³⁴Cl in the d5/2–s1/2–d3/2 shell model with pairing and quadrupole forces

³⁴Cl is modelled as nine protons and nine neutrons outside an inert ¹⁶O core, in the finite basis of the orbits 0d5/2, 1s1/2 and 0d3/2 at ε = 0, 0.9 and 5.1 MeV. They interact only through isovector pairing of time-reversed states, with G = 0.8 MeV (so that a J = 0 pair in one orbit gains (j + ½)G), and the force −0.4 MeV·(r₁r₂/b²)² P₂(cos θ₁₂) between distinct nucleons, for oscillator orbitals of length b. Bound the ground-state energy E, the lowest of 6,116 levels.

Bounds are rounded outwards (lower ones down, upper ones up). Gaps come from the printed numbers.

Diagonal elements of the interaction V, in MeV:
d5/2–d5/2, J = 0…5: −3.52, −0.74, −0.11, 0.46, 0.56, −0.40
d5/2–s1/2, J = 2, 3: 0.16, −0.80 (T = 0) and −0.16, 0.80 (T = 1)
d5/2–d3/2, J = 1…4: −0.87, 0.30, 0.43, −0.40 (T = 0) and −0.70, −0.08, 0.80, −0.16 (T = 1)
s1/2–s1/2, J = 0, 1: −0.80, 0
s1/2–d3/2, J = 1, 2: −0.80, −0.16 (T = 0) and 0.80, 0.16 (T = 1)
d3/2–d3/2, J = 0…3: −2.58, −0.20, 0.59, −0.20
Between J = 0 pairs in d5/2, s1/2, d3/2, V ≈ [−3.52, −2.77, −2.30; −2.77, −0.80, −2.26; −2.30, −2.26, −2.58].

Average over all determinants of protons (d5/2)⁶ (s1/2)² (d3/2)¹, neutrons (d5/2)⁶ (s1/2)² (d3/2)¹. Pair counts times means of the unrounded V, isospin 0 then 1, are 21·(−0.160) + 45·0.064 for d5/2–d5/2, 12·(−0.400) + 36·0.400 for d5/2–s1/2, 6·(−0.070) + 18·0.070 for d5/2–d3/2, 3·0 + 3·(−0.800) for s1/2–s1/2, 2·(−0.400) + 6·0.400 for s1/2–d3/2 and (5/8)·(−0.196) + (3/8)·0.060 for d3/2–d3/2. With Σε = 13.8, this centroid, which E can't exceed, is about 22.86.

H is the sum over 153 pairs of V + (ε₁ + ε₂)/17, whose lowest eigenvalues, with their (J, T), are at least −7.155 (0, 1), −2.435 (1, 0), −1.773 (3, 0), −1.668 (2, 1), −1.596 (2, 0), −1.486 (1, 0) and −0.522 (2, 1). So E ≥ 153·(−7.155) ≥ −1094.72. By Yang's bound one pair state holds at most 18·8/(2·24) = 3 pairs, so filling the multiplets gives E ≥ 9·(−7.155) + 9·(−2.435) + 21·(−1.773) + 45·(−1.668) + 15·(−1.596) + 9·(−1.486) + 45·(−0.522) ≥ −259.41.

Minimizing ⟨H⟩ over two-body density matrices that obey necessary conditions gives a lower bound. Coupled to good angular momentum, the matrix has 63 entries. D, Q and G require ⟨O†O⟩ ≥ 0 for O = aa, a†a† and a†a, and T1 and T2 require ⟨O†O + OO†⟩ ≥ 0 for a†a†a† and a†a†a, in blocks labelled by the rank and isospin of O. Where a row's optimum clearly violates a block not yet imposed, one is named.
conditions | blocks, largest size | E ≥ | gap | violated eigenvalue | time
D | 10, 5 | −1094.58 | 10909% | G(1, 0): −17 | 20 ms
DQ | 20, 5 | −71.25 | 827% | G(1, 0): −1.4 | 40 ms
DG | 22, 8 | −9.01 | 214% | Q(2, 0): −0.23 | 80 ms
DQG | 32, 8 | 4.96 | 76% | T2(1/2, 1/2): −0.095 | 0.1 s
+T1 | 45, 22 | 4.97 | 76% | T2(1/2, 1/2): −0.094 | 0.2 s
+T2 | 60, 66 | 9.09 | 36% | – | 1 s
From above, Hartree–Fock (0.3 s) gives 20.99 and diagonalization (6,116 states, 0.8 s) gives 12.71. So 9.09 ≤ E ≤ 12.71 MeV, with the lower bound from the +T2 row, whose own certificate isn't printed. Gaps to that upper bound are shares of 10.15 MeV, the trial state's gain below the centroid.

In the trial state, the DQG certificate's squares make up its gap of 7.75 MeV (G 80%, Q 20%). Of its 12 G blocks, these matter most. Listed, from unrounded values, are the lowest eigenvalue at the DQ optimum, the MeV lost if the block is dropped, its squares' value in the trial state, and the main transitions in its leading square.
block | eigenvalue | loss | value | transitions
(1, 0) | −1.38 | 7.5 | 0.53 | 72% d5/2→d5/2, 26% d3/2→d3/2
(0, 1) | 0.46 | 6.3 | 2.03 | 43% d5/2→d5/2, 34% d3/2→d3/2, 23% s1/2→s1/2
(2, 0) | −1.33 | 1.4 | 0.59 | 29% d3/2→d5/2, 24% s1/2→d5/2, 14% d3/2→s1/2
(1, 1) | −0.23 | 1.3 | 2.22 | 56% d3/2→d5/2, 18% d5/2→d5/2, 15% s1/2→s1/2
(3, 0) | −1.28 | 1.2 | 0.50 | 65% s1/2→d5/2, 24% d5/2→s1/2, 7% d3/2→d5/2
(5, 0) | −0.69 | 0.21 | 0.13 | 100% d5/2→d5/2
(4, 0) | −0.93 | 0.082 | 0.12 | 80% d3/2→d5/2, 20% d5/2→d3/2

The orbits' occupations (uncertified), and the number of pairs in the fullest J = 0 isotriplet, with I the total spin:
optimum | d5/2 | s1/2 | d3/2 | pairs | ⟨I²⟩
DQ | 9.94 | 2.62 | 5.44 | 16.37 | −114.7
DQG | 10.52 | 2.65 | 4.83 | 4.26 | 0.0
+T1 | 10.50 | 2.66 | 4.84 | 4.27 | 0.0
+T2 | 10.87 | 2.92 | 4.20 | 3.72 | 0.3
Hartree–Fock | 11.35 | 3.07 | 3.58 | 2.70 | 11.8
diagonalization | 10.94 | 2.94 | 4.13 | 3.58 | 0

Neighbouring nuclei, with the same H, have these two lower bounds and upper bound:
nucleus | DQG | +T2, proton number fixed exactly | E ≤
³²Cl | −8.92 | −0.44 | 5.75
³³Cl | −2.37 | 3.71 | 8.71
³⁴Cl | 4.96 | 9.25 | 12.71
³⁵Cl | 13.93 | 17.21 | 21.16
³⁶Cl | 25.08 | 28.76 | 32.06
For ³⁴Cl itself, fixing the proton number sharpens the result to E ≥ 9.25 MeV. Removing a neutron from ³⁴Cl changes E by −9.00 to −0.54 MeV. E(³³Cl) + E(³⁵Cl) − 2E(³⁴Cl) is between −4.50 and 11.37, which leaves its sign open.